Partition function of an Ising antiferromagnet on a bipyramid over an 11-gon

Spins σ = ±1 on sites a to m have H = −ΣJσσ′ over 33 bonds.
J = −1: ab, ad, ae, af, ag, ah, ai, bc, bl, bm, cd, dm, ef, em, fg, fm, gh, hm, im, jk, kl, lm
J = −2: ac, aj, ak, al, cm, de, gm, hi, ij, jm, km
Bound ln Z at kT = 3.

Bounds are rounded outwards (lower ones down, upper ones up), and the gaps between them come from the printed numbers.

As a trial state, keep only the tree ac, af, aj, al, bm, cm, de, em, gm, hi, ij, km. Correlations multiply along it, with t₁ = tanh(1/3) = 0.3215 and t₂ = tanh(2/3) = 0.5828, so the other bonds' J⟨σσ⟩ are: ab via cm, t₁t₂²; ad via cme, −t₁t₂³; ae via cm, t₁t₂²; ag via cm, t₂³; ah via ji, t₂³; ai via j, −t₂²; ak via cm, 2t₂³; bc via m, −t₁t₂; bl via mca, −t₁t₂³; cd via me, t₁t₂²; dm via e, −t₁t₂; ef via mca, −t₁²t₂²; fg via acm, −t₁t₂³; fm via ac, t₁t₂²; gh via mcaji, −t₂⁶; hm via ijac, t₂⁵; im via jac, −t₂⁴; jk via acm, −t₂⁴; jm via ac, 2t₂³; kl via mca, −t₂⁴; lm via ac, t₂³. Gibbs–Bogoliubov adds (−2t₁t₂ − t₂² + 4t₁t₂² + 7t₂³ − t₁²t₂² − 3t₁t₂³ − 3t₂⁴ + t₂⁵ − t₂⁶)/T to 13 ln 2 + 9 ln cosh(2/3) + 3 ln cosh(1/3), so ln Z ≥ 11.229. Retuning the tree's correlations gives 11.538, with cm moving most, to −0.93.

If a random tree contains each bond with probability ρ, then H is the mean of tree models with couplings J/ρ, and convexity bounds ln Z from above. With the three trees
ac, ae, ai, bl, cd, dm, fg, gh, hi, ij, jk, lm
ad, ag, ak, bc, cm, em, fm, gm, hm, im, jm, kl
ab, ac, af, ah, aj, al, bm, de, ef, gm, ij, km
equally likely, ln Z ≤ 13 ln 2 + (28/3) ln cosh(1) + (8/3) ln cosh(2) ≤ 16.593. Weighting all spanning trees by Π|J| makes ρ = |J| times the effective resistance: it runs from about 0.25 on im to about 0.59 on de. The unrounded values give 16.460.

Any n sites can hold Σρ ≤ n − 1, and within that limit the best ρ evens out |J|/ρ. The densest part is the whole graph, with Σ|J| = 44 for twelve tree bonds. So ln Z ≤ 13 ln 2 + 12 ln cosh(11/9) ≤ 16.359, whatever the signs.

Splitting Z by the relative signs of some spins merges them into one, which feels the sum of their fields. Each line bounds one branch's ln Z with its own best ρ, after any constant ΣJσσ′/T among the merged spins.
a = j: field −b − 2c − d − e − f − g − h − 3i − 3k − 2l − 2m; −2/3 + 12 ln 2 + 8 ln cosh(31/24) + 3 ln cosh(11/9) ≤ 14.859
a = −j: field −b − 2c − d − e − f − g − h + i − k − 2l + 2m; 2/3 + 12 ln 2 + 11 ln cosh(38/33) ≤ 15.075
a = j = c: field −2b − 2d − e − f − g − h − 3i − 3k − 2l − 4m; −4/3 + 11 ln 2 + 2 ln cosh(3/2) + 5 ln cosh(4/3) + 3 ln cosh(11/9) ≤ 13.376
a = j = −c: field −e − f − g − h − 3i − 3k − 2l; 11 ln 2 + 6 ln cosh(7/6) + 3 ln cosh(1) + ln cosh(2/3) ≤ 12.530
a = −j = c: field −2b − 2d − e − f − g − h + i − k − 2l; 11 ln 2 + 10 ln cosh(16/15) ≤ 12.480
a = −j = −c: field −e − f − g − h + i − k − 2l + 4m; 4/3 + 11 ln 2 + ln cosh(4/3) + 2 ln cosh(7/6) + 3 ln cosh(10/9) + 3 ln cosh(1) + ln cosh(2/3) ≤ 13.869
The table sums Z over these branches and those of further splits, giving each its own retuned tree for the lower bound. The spins are picked greedily for the upper bound, in an untimed search. Gaps are relative to ln Z − 13 ln 2, which by enumeration is 2.939.
spins merged | ln Z ≥ | ln Z ≤ | gap | time
aj | 11.671 | 15.666 | 136% | 0.2 s
ajc | 11.727 | 14.622 | 99% | 0.3 s
ajcm | 11.771 | 13.815 | 70% | 0.4 s
ajcmg | 11.823 | 13.105 | 44% | 0.6 s
ajcmgl | 11.872 | 12.500 | 21% | 1 s
ajcmgle | 11.945 | 12.043 | 3.3% | 1 s
ajcmgleh | 11.950 | 11.951 | 0.034% | 0.3 s

Of 22 rings of 3 bonds, all are frustrated; of 77 rings of 4 bonds, none is frustrated. Enumeration gives the levels −22 (×12), −20 (×34), −18 (×68), −16 (×124), … and ln Z = 11.950. Bethe's choice ρ = 1 gives 12.493, which the bounds already show to be too high. At other temperatures, without branching, ln Z is bounded as follows.
T | tree ≥ | exact | reweighted ≤
12 | 9.14 | 9.22 | 9.57
6 | 9.56 | 9.82 | 11.13
3/2 | 17.64 | 18.04 | 30.12
3/4 | 31.63 | 32.02 | 59.37